Width of the second band of the optical superlattice cos 2x + 2.5 cos 4x − 3 cos 6x

An atom on the infinite line has H = −d²/dx² + V with V = cos 2x + 2.5 cos 4x − 3 cos 6x, of period π, in recoil units. Bound the width of band 2, counting the lowest as 1.

Bounds are rounded outwards (lower ones down, upper ones up). Percentages, and bounds on the width for this V, come from the printed numbers.

V is even, so by Floquet theory gap n lies between the levels aₙ and bₙ that grow out of cos nx and sin nx. Band 2 runs from max(a₁, b₁) to min(a₂, b₂), and bounding all four as below shows that these are a₁ and b₂. Subdividing the period proves V ≥ v = −4.94, against −6.5 from the amplitudes alone.

a₁ is the lowest level among cos x, cos 3x, cos 5x, …, where
V cos x = 0.5 cos x + 1.75 cos 3x − 0.25 cos 5x − 1.5 cos 7x
V cos 3x = 1.75 cos x − 1.5 cos 3x + 0.5 cos 5x + 1.25 cos 7x − 1.5 cos 9x
V cos 5x = −0.25 cos x + 0.5 cos 3x + 0.5 cos 7x + 1.25 cos 9x − 1.5 cos 11x
Twice the mean of f(H − E)g, for f and g up to cos 5x, is the matrix

  [1.5 − E, 1.75, −0.25]
  [1.75, 7.5 − E, 0.5]
  [−0.25, 0.5, 25 − E]

At E = 1.03 its pivots in Gaussian elimination (exact in sign) are 0.470, −0.0460 and 68.4. As one is negative, min–max gives a₁ < 1.03. On the omitted waves H − E ≥ q² + v − E, where q ≥ 7 is the wave number. So the Schur complement is at least the matrix minus Σ uuᵀ/(q² + v − E), with u each wave's column of couplings. For the lower bound take E = 0.94:

omitted | u | denominator
cos 7x | (−1.5, 1.25, 0.5) | 49 − 4.94 − 0.94 = 43.12
cos 9x | (0, −1.5, 1.25) | 81 − 4.94 − 0.94 = 75.12
cos 11x | (0, 0, −1.5) | 121 − 4.94 − 0.94 = 115.12

The entries that change are
(1, 1): 0.56 − 2.25/43.12 ≈ 0.50782
(1, 2): 1.75 + 1.875/43.12 ≈ 1.79348
(1, 3): −0.25 + 0.75/43.12 ≈ −0.23261
(2, 2): 6.56 − 1.5625/43.12 − 2.25/75.12 ≈ 6.49381
(2, 3): 0.5 − 0.625/43.12 + 1.875/75.12 ≈ 0.51047
(3, 3): 24.06 − 0.25/43.12 − 1.5625/75.12 − 2.25/115.12 ≈ 24.01386

The pivots become 0.508, 0.160 and 12.8. As none is negative, a₁ ≥ 0.94.

b₂ is the lowest level among sin 2x, sin 4x, sin 6x, …, where
V sin 2x = −1.25 sin 2x + 2 sin 4x + 1.25 sin 6x − 1.5 sin 8x
V sin 4x = 2 sin 2x + 0.5 sin 6x + 1.25 sin 8x − 1.5 sin 10x
V sin 6x = 1.25 sin 2x + 0.5 sin 4x + 0.5 sin 8x + 1.25 sin 10x − 1.5 sin 12x
Up to sin 6x the matrix is

  [2.75 − E, 2, 1.25]
  [2, 16 − E, 0.5]
  [1.25, 0.5, 36 − E]

At E = 2.42 its pivots are 0.330, 1.46 and −5.48. As one is negative, b₂ < 2.42. For the lower bound take E = 2.36:

omitted | u | denominator
sin 8x | (−1.5, 1.25, 0.5) | 64 − 4.94 − 2.36 = 56.7
sin 10x | (0, −1.5, 1.25) | 100 − 4.94 − 2.36 = 92.7
sin 12x | (0, 0, −1.5) | 144 − 4.94 − 2.36 = 136.7

The entries that change are
(1, 1): 0.39 − 2.25/56.7 ≈ 0.35032
(1, 2): 2 + 1.875/56.7 ≈ 2.03307
(1, 3): 1.25 + 0.75/56.7 ≈ 1.26323
(2, 2): 13.64 − 1.5625/56.7 − 2.25/92.7 ≈ 13.58817
(2, 3): 0.5 − 0.625/56.7 + 1.875/92.7 ≈ 0.50920
(3, 3): 33.64 − 0.25/56.7 − 1.5625/92.7 − 2.25/136.7 ≈ 33.60228

The pivots become 0.350, 1.79 and 3.04. As none is negative, b₂ ≥ 2.36.

So 1.33 ≤ b₂ − a₁ ≤ 1.48. With other numbers of waves in each sector:

waves | a₁ | b₂ | uncertainty/width | time
1 | [0.56, 1.51] | [2.20, 2.76] | 107% | 2 ms
2 | [0.944, 1.027] | [2.358, 2.455] | 13% | 2 ms
3 | [0.946, 1.022] | [2.364, 2.415] | 9.0% | 2 ms
4 | [0.9534, 0.9560] | [2.36797, 2.36844] | 0.22% | 2 ms
5 | [0.953577, 0.953606] | [2.367998, 2.368063] | 0.0066% | 2 ms
6 | [0.953577, 0.953603] | [2.368000, 2.368011] | 0.0026% | 2 ms
7 | [0.95357864, 0.95357896] | [2.36800087, 2.36800091] | 2.5×10⁻⁵% | 2 ms

The width therefore lies in [1.41442191, 1.41442227], about 47% of the free value 4 − 1. Against b₂ ≈ 2.36800, the upper bound from three waves, 2.41435, is 0.04635 too high and the lower one, 2.36407, is 0.00393 too low. Using the smallest denominator throughout would leave it 0.00417 too low. Aronszajn's projection of V − v on the same waves leaves it 0.00218 too low.

A band's Wannier function is centred on x = 0 if its two edges have the same parity, and on π/2 otherwise (Kohn, Zak). Certified with up to 24 waves, and rounded outwards:

band | bottom | top | centre
1 | a₀ ≥ −0.463 | b₁ ≤ 0.090 | π/2
2 | a₁ ≥ 0.953 | b₂ ≤ 2.369 | π/2
3 | a₂ ≥ 5.230 | a₃ ≤ 7.918 | 0
4 | b₃ ≥ 10.469 | a₄ ≤ 16.203 | π/2

Changing one amplitude:

amplitude of cos 6x | width of band 2
3 | [1.72, 1.73]
0 | [1.62, 1.63]
−1.5 | [1.53, 1.54]
−3 | [1.41, 1.42]
−6 | [1.13, 1.14]
−9 | [0.857, 0.858]